A moment bootstrap for the attractive Hubbard model on a branched chain with five sites per cell at n = 1

Spin-½ electrons move on an infinite one-dimensional lattice with sites A, B, C, D and E in each cell. Each cell's bonds, with the far end's cell offset in brackets, are of three types:
  α: A–D, B–E
  β: B–C, C–D(1)
  γ: B–D
Coordination numbers are 1 for A and E, 3 for B and D, and 2 for C.

  H = −Σ_bonds t T_ij + Σ_sites (U/2) q_i²,

with T_ij = Σ_σ (c†_iσ c_jσ + h.c.) and q_i = n_i − 1. Here t = 1 and U = −1. There is n = 1 electron per site, and e is the ground-state energy per site. Which families of operators raise the lower bound on e most?

Bounds on e are rounded outwards (lower ones down, upper ones up). Gaps and percentages come from the rounded bounds.

For any operators O_a, the matrix ⟨O_a† O_b⟩ is positive semidefinite. The expectation values (moments) of a ground state averaged over the symmetries of H, particle–hole included, obey this. So the least energy of all symmetric moments that do, and that have the given density, is a lower bound, which a sum of squares certifies. Sites are named by position, so B1 is site B of cell 1. The equations of motion
  [c↑(A0), H] = −(n↓(A0) − ½) c↑(A0) − c↑(D0),
  [c↑(B0), H] = −(n↓(B0) − ½) c↑(B0) − [c↑(C0) + c↑(D0) + c↑(E0)],
  [c↑(C0), H] = −[c↑(B0) + c↑(D1)] − (n↓(C0) − ½) c↑(C0)
suggest which O to try.

Positive density matrices on single bonds, kept throughout, give e ≥ −2.26557. At that optimum the amplitudes g = ⟨c†_i↑ c_j↑⟩ around site B have Σg² = 3 × 0.496² ≈ 0.738, above Pauli's limit ⟨n↑⟩(1 − ⟨n↑⟩) = 0.500 × 0.500 ≈ 0.250. Operators are taken from windows: those of radius 0 to 4, counted in bonds, around the site C0 hold 1, 3, 7, 11 and 13 sites. Taking as O every c_i and c†_i in the largest window gives −1.59984. That optimum has Σg² = 0.288² + 0.207² + 0.334² ≈ 0.237. The site is empty, spin up, spin down or doubly occupied with probabilities 0.436, 0.064, 0.064 and 0.436, for which Cauchy–Schwarz allows 0.064(√0.436 + √0.436)² ≈ 0.112, so no state has these moments. Adding b_iσ = (2n_i,−σ − 1)c_iσ gives −1.48725. With windows of radius 0, 1, 2, 3 and 4 this bound is −2.26557, −2.03445, −1.50964, −1.48790 and −1.48725.

Upper bounds come from trial states. Uncorrelated sites, filled at random so as to minimize just the on-site terms, have energy −0.5. A BCS state (on-site pair amplitudes up to 0.22) gives e ≤ −1.43762. Matrix-product states of bond dimension 16, 40 and 100 give e ≤ −1.45275, −1.45375 and −1.45387. A gap is the distance from a lower bound to −1.45387, relative to the energy −0.5 + 1.45387 = 0.95387 gained over the uncorrelated sites.

Each round now tries every remaining family and keeps the best. One-site operators fill the window of radius 3, and the others that of radius 2, which has 6 bonds. Here a pair i, j is a bond; a triple i, j, k is any three connected sites; l is two bonds from i; S is the spin. Adjoints and all spin components are included. The 4-site ρ is the density matrix of the sites B0 C0 D0 E0. A ground state also has ⟨[H, O]⟩ = 0, which is tried for number-conserving O of low degree whose equation needs no new moments. Each entry is the rise of the rounded lower bound, in percent of the distance 0.03338 from −1.48725 to the upper bound, and 0 stands for anything under 0.05.
family | new moments at first | round 1 | round 2 | round 3 | round 4 | round 5 | round 6
{n_i, n_i², S_i, c†_i c_j} | 120 | 0 | 16.2 | 13.6 | 0.1 | 0.1 | 0
{c_i c_i, c_i c_j} | 39 | 0 | 0 | 0.1 | 0 | 0.1 | 0.1
q_i c_j | 76 | 9.7 | 7.5 | 15.9 | 4.2 | 3.1 | kept
S_i c_j | 84 | 23.0 | 13.9 | 23.9 | kept | kept | kept
c†_i c_j c_j | 73 | 11.8 | 10.1 | 17.5 | 4.6 | kept | kept
S_i S_j | 23 | 0 | 0 | 0 | 0 | 0 | 0
q_i q_j | 13 | 0 | 0 | 0 | 0 | 0 | 0
S_i b_j | 84 | 16.1 | 10.0 | 4.1 | 1.3 | 0.7 | 0.7
q_i b_j | 76 | 5.3 | 3.3 | 4.2 | 0.1 | 0.3 | 0.1
c†_i c_j c_k | 295 | 9.3 | 20.4 | kept | kept | kept | kept
c_i c_l | 32 | 0 | 0 | 0 | 0 | 0 | 0
q_i c_l | 90 | 16.4 | 5.2 | 4.6 | 0.7 | 1.0 | 1.0
4-site ρ | 456 | 30.1 | kept | kept | kept | kept | kept
⟨[H, O]⟩ = 0 | 0 | 1.3 | 12.8 | 10.7 | 2.3 | 2.1 | 2.9
Once 4-site ρ is in, the gain from {n_i, n_i², S_i, c†_i c_j} grows from 0% to 16.2%. Once 4-site ρ is in, the gain from ⟨[H, O]⟩ = 0 grows from 1.3% to 12.8%. Most of what {n_i, n_i², S_i, c†_i c_j} offered in round 3 is also supplied by S_i c_j. Most of what c†_i c_j c_j offered in round 3 is also supplied by S_i c_j.

In the ladder each row adds to those above it. The last columns are some uncertified means at one optimum. Sums and limits use their unrounded values.
added | moments | largest matrix | seconds for this solve alone | lower bound | gap | T_ij on α | T_ij on β | T_ij on γ | S_i·S_j on β | S_i·S_j on γ | Σg² | its Cauchy–Schwarz limit
bonds only | 21 | 4 | <0.1 | −2.26557 | 85% | 1.985 | 1.985 | 1.985 | −0.328 | −0.328 | 0.738 | 0.246
c_i | 33 | 13 | <0.1 | −1.59984 | 15% | 1.336 | 1.152 | 0.826 | −0.070 | −0.059 | 0.237 | 0.112
b_i | 69 | 26 | <0.1 | −1.48725 | 3.5% | 1.419 | 1.086 | 0.723 | −0.152 | −0.140 | 0.232 | 0.242
4-site ρ | 525 | 36 | 0.5 | −1.47719 | 2.4% | 1.380 | 1.112 | 0.752 | −0.132 | −0.038 | 0.232 | 0.246
c†_i c_j c_k | 769 | 68 | 0.6 | −1.47038 | 1.7% | 1.375 | 1.109 | 0.757 | −0.119 | −0.061 | 0.231 | 0.245
S_i c_j | 910 | 80 | 0.8 | −1.46241 | 0.90% | 1.387 | 1.099 | 0.751 | −0.101 | −0.048 | 0.231 | 0.246
c†_i c_j c_j | 1033 | 92 | 1 | −1.46089 | 0.74% | 1.393 | 1.094 | 0.752 | −0.100 | −0.048 | 0.231 | 0.246
q_i c_j | 1164 | 104 | 1 | −1.45985 | 0.63% | 1.398 | 1.090 | 0.751 | −0.100 | −0.048 | 0.232 | 0.246
⟨[H, O]⟩ = 0 | 1164 | 104 | 2 | −1.45887 | 0.52% | 1.417 | 1.084 | 0.723 | −0.100 | −0.046 | 0.232 | 0.246
all the others at once | 1969 | 142 | 4 | −1.45850 | 0.49% | 1.417 | 1.084 | 0.723 | −0.100 | −0.045 | 0.232 | 0.246
A spin with three neighbours has Σ_j S_i·S_j ≥ −1.25. In the row 'c_i', site B holds a spin with probability 0.128, which allows −0.160, yet the sum is −0.225. The later rows respect this to 0.01 at that site.

From the bound −1.45887 after round 6, leaving out c_i costs 0.01390; b_i costs 0.00442; c†_i c_j c_k costs 0.00320; S_i c_j costs 0.00226; c†_i c_j c_j costs 0.00145; q_i c_j costs 0.00133; ⟨[H, O]⟩ = 0 costs 0.00098; 4-site ρ costs 0.00042.

The gap 0.00463 of the best bound splits among the terms of H by the difference of their uncertified means:
term | coefficient per site | mean in the bound | in the best trial state | part of the gap
q_i² on A and E | −0.2 | 0.68458 | 0.66733 | 0.00345
q_i² on B and D | −0.2 | 0.56351 | 0.56194 | 0.00031
q_i² on C | −0.1 | 0.63936 | 0.62824 | 0.00111
T_ij on α bonds | −0.4 | 1.41675 | 1.42595 | −0.00368
T_ij on β bonds | −0.4 | 1.08387 | 1.08071 | 0.00126
T_ij on γ bonds | −0.2 | 0.72348 | 0.71264 | 0.00217
These approximate parts add up to 0.00462.

Result: −1.45850 ≤ e ≤ −1.45387, a gap of 0.49%. The best mean-field energy found, −1.43762, is too high by 0.01625 to 0.02088.